Nine spin-polarized electrons on Haldane's sphere at 2l = 16 with V₁ and V₃ repulsion

N = 9 spin-polarized electrons share the 17 orbitals of one Landau level on a sphere, a finite shell with l = 8. That is the value 2l = (7/3) N − 5 of Jain's ν = 3/7 state. With n_m the number of pairs of angular momentum 2l − m (m odd), and Haldane's pseudopotentials V_m as coefficients,
H = n₁ + 0.5 n₃.
Bound the ground-state energy E.

Bounds are rounded outwards (lower ones down, upper ones up), and the certificate's constant down. Gaps come from the printed numbers, and the shares of the excess are rounded to sum to 100%.

The 8 numbers n_m ≥ 0 sum to 36. Spread evenly over the pair states they give 11.779, the mean energy of all 24,310 states. The occupations 11100000011111100 of the L_z orbitals give E ≤ 9.862. An unrestricted determinant (0.2 s) gives E ≤ 9.700. The best vector in 910 occupation states (70 ms) gives E ≤ 9.044. Gaps to the best upper bound are given as shares of the 2.735 gained below that mean.

Minimizing ⟨H⟩ over mean n_m, under conditions that every state obeys, bounds E from below. The rank-k density multipole has the square G_k = 9 + 2 Σ R_k(m) n_m ≥ 0, where the 6j symbol in R_k(m) = 17(−1)^m{8 8 16−m; 8 8 k} makes it a polynomial in x = (16 − m)(17 − m)/144 − 1: R₁ = x, R₂ = (144 x² + x − 48)/95. The eight holes form h_m = n_m − (1/17) w_m ≥ 0 pairs in a channel of w_m states, so n₁ ≥ 31/17, n₃ ≥ 27/17, n₅ ≥ 23/17 and so on.
The G_k with k ≤ 1 leave the bound at the trivial 0.
With G₁ and G₂ alone, the minimum 5.815 has n₁ ≈ 5.82, n₅ = 308/13 and n₁₅ ≈ 6.49, where R₂ ≈ 0.175, −0.496, 0.958 and G₁ = G₂ = 0. Dually, with rounded multipliers, every V_m ≥ 0.3351 + 0.8571 R₁ + 0.5322 R₂, and Σ R_k n_m ≥ −4.5, so E ≥ 36·0.3351 − 4.5·1.3893 ≥ 5.811.
With G₁, …, G₃ alone, the minimum 5.870 has n₁ ≈ 5.87, n₅ = 23.5, n₁₃ = 45/38 and n₁₅ ≈ 5.45, where R₃ ≈ −0.246, 0.110, −0.543, −0.917 and G₁ = G₂ = G₃ = 0. Dually, again with rounded multipliers, every V_m ≥ 0.3744 + 0.8372 R₁ + 0.6583 R₂ + 0.1961 R₃, so E ≥ 36·0.3744 − 4.5·1.6916 ≥ 5.866.
With G₁, …, G₅ alone, the minimum 6.299 has n₁ ≈ 6.30, n₅ ≈ 21.95, n₁₁ ≈ 1.90 and n₁₃ ≈ 5.86, where R₅ ≈ −0.456, −0.101, 0.431, −0.039 and G₁ = G₂ = G₅ = 0.
With G₁, …, G₆ alone, the minimum 6.973 has n₁ ≈ 4.79, n₃ ≈ 4.36, n₅ ≈ 18.42, n₉ ≈ 1.18, n₁₁ ≈ 2.85 and n₁₅ ≈ 4.39, where R₆ ≈ −0.337, 0.202, −0.329, 0.207, −0.374, 0.708 and G₁ = G₂ = G₃ = G₅ = G₆ = 0.
Each row gives the bound, and the multipole that its minimum violates most, both from unrounded n_m.
conditions | E ≥ | gap | worst multipole | time
G_k, k ≤ 1 | 0.000 | 331% | G₂ = −25 | <1 ms
G_k, k ≤ 2 | 5.815 | 118% | G₅ = −11 | <1 ms
G_k, k ≤ 3 | 5.870 | 116% | G₅ = −9.8 | <1 ms
G_k, k ≤ 4 | 5.870 | 116% | G₅ = −9.8 | <1 ms
G_k, k ≤ 5 | 6.299 | 100% | G₆ = −13 | <1 ms
G_k, k ≤ 6 | 6.973 | 76% | G₁₁ = −5.7 | 1 ms
G_k, k ≤ 8 | 6.973 | 76% | G₁₁ = −5.7 | 1 ms
G_k, k ≤ 10 | 6.973 | 76% | G₁₁ = −5.7 | 2 ms
G_k, k ≤ 12 | 7.556 | 54% | all ≥ 0 | 2 ms
all G_k, holes | 7.602 | 53% | all ≥ 0 | 3 ms

A rounded certificate for the full linear program subtracts
0.4232 G₁ + 0.2227 G₂ + 0.0411 G₅ + 0.0481 G₆ + 0.1412 G₁₁ + 0.0196 h₉ + 0.0764 h₁₁
from H, leaving the constant −7.81998 and pair energies ≥ 0.42826. So E ≥ 36·0.42826 − 7.81998 ≥ 7.597. The best trial state's excess of 1.447 over that sits, by unrounded values, in G₁₁ (31%), G₂ (22%), G₆ (15%), G₅ (14%), h₁₁ (11%) and h₉ (4%), with the other 3% in smaller terms. The unrounded certificate, which isn't printed, proves the stronger 7.602.

For cubic O, O†O + OO† has no three-body part, so it constrains the n_m too. Its positivity for O = a†a†a† (T1: 19 blocks up to 3×3, 30 ms) gives 8.425 (gap 23%). Adding O = a†a†a (T2: 23 blocks up to 8×8, 90 ms) gives 8.622 (gap 15%). In all, 8.622 ≤ E ≤ 9.044, with the lower bound from the run with T2, whose own certificate isn't printed.

The mean n_m at each optimum, and the structure factor from all the unrounded n_m (uncertified):
m | x | spread evenly | linear program | + T1, T2 | best trial
1 | 0.67 | 8.21 | 5.32 | 6.36 | 5.95
3 | 0.26 | 7.15 | 4.56 | 4.53 | 6.18
5 | −0.08 | 6.09 | 14.21 | 10.63 | 8.53
7 | −0.38 | 5.03 | 4.77 | 4.76 | 5.86
9 | −0.61 | 3.97 | 0.88 | 4.42 | 4.06
11 | −0.79 | 2.91 | 0.65 | 2.91 | 2.83
13 | −0.92 | 1.85 | 4.39 | 1.49 | 1.81
15 | −0.99 | 0.79 | 1.22 | 0.90 | 0.79
G_k/9 for k = 1, …, 12, linear program: 0, 0, 0.43, 2.09, 0, 0, 1.10, 0.98, 1.14, 0.05, 0, 0.10.
+ T1, T2: 0.00, 0.14, 0.96, 0.97, 0.39, 0.23, 0.63, 1.15, 0.78, 0.35, 0.19, 0.33.
Best trial: 0.01, 0.16, 0.86, 0.90, 0.53, 0.50, 0.68, 0.75, 0.63, 0.46, 0.35, 0.34.

With the same H and other fluxes:
2l | E ≥ | E ≤
14 | 10.531 | 10.891
15 | 9.514 | 9.945
16 | 8.622 | 9.044
17 | 7.789 | 8.307
The cusp E(15) + E(17) − 2E(16) lies between −0.785 and 1.008, which leaves its sign open.